Weighted clusters for the mixed-spin (1, 1/2) Heisenberg model on a planar tiling (4.7²; 7³), J = (1, 0.4, 1)

Spins 1 (A sites) and 1/2 (B sites) sit on an infinite planar tiling with the polygons (4.7²; 7³) around its vertices. Its 2D cell has twelve sites (A1 to A8, B1 to B4), and B2(0,−1) is B2 shifted by (0,−1) cells. Each cell's 18 bonds form three symmetry classes:
class 1, J₁ = 1: A1–B1, A2–B3, A3–B4, A4–B2(0,−1), A5–B2, A6–B4, A7–B1(1,0), A8–B3(1,1) (making three-site paths)
class 2, J₂ = 0.4: A1–A2, A1–A3, A2–A4, A3–A4, A5–A6, A5–A8, A6–A7, A7–A8 (making squares)
class 3, J₃ = 1: B1–B2, B3–B4(−1,0) (making dimers)
H = Σ J Sᵢ·Sⱼ counts each bond once, with ħ = 1. Bound the ground-state energy per site, e.

Bounds are rounded outwards (lower ones down, upper ones up). Unless stated otherwise, gaps and percentages come from the printed numbers.

Let c₁, c₂, c₃ be the means of ⟨S·S⟩ over each class. Then e = (2/3)c₁ + (4/15)c₂ + (1/6)c₃. Adding angular momenta shows 2c₁ ≥ −3/2 on a two-arm star (B1, A1, A7(−1,0)), c₁ + 2c₂ ≥ −7/2 on a three-arm star (A1, B1, A2, A3) and 2c₁ + c₃ ≥ −7/4 on a three-arm star (B1, B2, A1, A7(−1,0)). Multiplying by 0.1, 2/15 and 1/6 and summing gives e ≥ −0.9084.

Any state bounds e from above. These repeat a unit along the given cell vectors, perhaps with commuting or disjoint gates on top, so that interval arithmetic can evaluate them on the infinite lattice.
optimized unit | repeated by | e ≤
24 unentangled spins | (1,1) (1,−1) | −0.5666
24 spins with 36 commuting gates exp(−iθSᶻSᶻ), one a bond, in local axes | (1,1) (1,−1) | −0.7358
two 9-site and one 6-site cluster | (1,0) (0,2) | −0.7265
two 9-site and one 6-site cluster joined by six 3-site and two 2-site gates | (1,0) (0,2) | −0.7606

For Anderson's cluster bound, spread one cell's total couplings, 8 for c₁, 3.2 for c₂ and 2 for c₃, over the matching terms in a cluster, to make an operator W. Averaged over its symmetry copies, ⟨W⟩ = 12e in the ground state, so e ≥ λ/12 for its lowest eigenvalue λ. The weights can be tuned, and other terms added with weights that cancel over equivalent places, since neither changes that average. These are six of 43 clusters tried with tuned weights, each the best trade-off of bound and simplicity in its size range, except IV, picked as a weaker contrast:
I, a class-1 bond with three of its four neighbours: A1, B1, A2, A7(−1,0), B2
II, A1 with its three neighbours and two further sites: A1, A2, A3, B1, A7(−1,0), B2
III, A1 with its three neighbours and four further sites: A1, A2, A3, B1, A4, B4, A7(−1,0), B2
IV, B1 with its three neighbours and four further sites: B1, B2, A1, A7(−1,0), A3, A8(−1,0), B4, B3(0,1)
V, a 7-site ring with three of its seven neighbours: A1, A3, B4, A6, A5, B2, B1, B3(1,0), A2, A8
VI, B1 with its three neighbours and eight further sites: B1, A1, A7(−1,0), A2, A6(−1,0), B3, B4(−1,0), A4, A5(−1,0), B2(−1,0), B2(0,−1), B2

The table has certified lower bounds on e, with the number of free weights in brackets. The gap is from a row's best bound to the best trial state's energy, relative to that energy's magnitude, 0.7606.
cluster | sites | bonds by class | equal weights | tuned weights | added pair terms | added four-site terms | gap | seconds
I | 5 | 2+1+1 | −0.9876 | −0.9747 (1) | −0.9662 (2) | −0.9657 (3) | 27% | <0.1
II | 6 | 2+2+1 | −0.9081 | −0.9013 (2) | −0.9013 (4) | −0.9013 (5) | 18% | <0.1
III | 8 | 3+4+1 | −0.9151 | −0.8730 (5) | −0.8344 (15) | −0.8332 (29) | 9.5% | 0.5
IV | 8 | 4+2+1 | −0.9817 | −0.9368 (1) | −0.9146 (2) | none free | 20% | 0.1
V | 10 | 4+4+2 | −0.8817 | −0.8519 (3) | −0.8241 (7) | −0.8236 (10) | 8.3% | 1
VI | 12 | 6+4+2 | −0.9062 | −0.8514 (4) | −0.8227 (12) | not run | 8.2% | 13
On VI, tuned weights close 38% of the gap from −0.9062 and added pair terms 20%. The 6 sites of II beat the 8 of IV by 0.0133.

Number the sites of V from 1 to 10. Each row's terms share its weight evenly.
for | terms | equal weight | mean in a ground state of that W | tuned weight
c₁ | 1–7, 5–6 | 4 | −0.937 | 2.26
c₁ | 2–3, 3–4 | 4 | −0.715 | 5.74
c₂ | 1–2, 4–5 | 1.6 | −1.074 | 1.95
c₂ | 1–9, 5–10 | 1.6 | −1.262 | 1.25
c₃ | 3–8 | 1 | −0.255 | 0.99
c₃ | 6–7 | 1 | 0.021 | 1.01
Equal weights let c₁ be −0.937 on 1–7 but −0.715 on the equivalent 2–3. Tuning gives these two terms the weights 1.1 and 2.9, and both means become −0.710 in a mixture of the tuned W's lowest states. For total Sᶻ = 0, 1, 2, 3, 4, W's lowest levels are −10.2231, −10.2231, −10.2231, −10.2213, −8.2901, and no other sector goes below the least of them. With these rounded weights, interval Cholesky factorization proves W ≥ −10.2231, so e ≥ −0.8520. The table's −0.8519 comes from a separate certificate, with the weights tuned to seven decimals.

That optimum still tells apart operators that the lattice makes equivalent. Added terms equalize the sets (a), (b) and (c) in turn, each the best of up to four tried, using three of the four further free weights.
set | added terms | mean just before its turn | weight
(a) | S·S on 1–6, 5–7 | 0.068 | −0.77
(a) | S·S on 2–8, 4–8 | 0.401 | 0.77
(b) | S·S on 1–3, 3–5 | 0.318 | −1.15
(b) | S·S on 6–10, 7–9 | 0.471 | 1.15
(c) | S·S on 1–8, 5–8 | −0.016 | −0.21
(c) | S·S on 6–9, 7–10 | 0.158 | 0.21
The six earlier weights are now 2.13, 5.87, 1.74, 1.46, 2.17, −0.17. With this rounding, W ≥ −9.8940, so e ≥ −0.8245, a gain of 0.0275. With unrounded weights, the three steps bring 64%, 30% and 6% of the gain. The table's −0.8241 comes from a separate certificate, with all seven free weights tuned to seven decimals.

The best lower bound is the table's entry for VI with added pair terms, whose certificate isn't printed. So −0.8227 ≤ e ≤ −0.7606, which is 0.1940 to 0.2561 below the unentangled state's −0.5666. Diagonalizing 12 sites with periods (1,0) (0,1) gives an uncertified −0.7984.
uncertified mean | optimum of cluster VI | best trial state | difference × coefficient in e
c₁ | −0.7087 | −0.7130 | −0.0029
c₂ | −1.2548 | −1.1084 | 0.0390
c₃ | −0.0936 | 0.0614 | 0.0258
The last column adds up to 0.0619, which differs from cluster VI's gap of 0.0621 owing to rounding.

Retuning cluster V, without added terms, at other values of J₃ gives these bounds, beside its uncertified means:
J₃ | e ≥ | c₁ | c₂ | c₃
0.25 | −0.8360 | −0.73 | −1.33 | 0.17
0.5 | −0.8375 | −0.72 | −1.29 | −0.14
0.75 | −0.8439 | −0.72 | −1.29 | −0.17
1.25 | −0.8615 | −0.70 | −1.29 | −0.25
1.5 | −0.8729 | −0.68 | −1.29 | −0.29
2 | −0.9008 | −0.64 | −1.31 | −0.37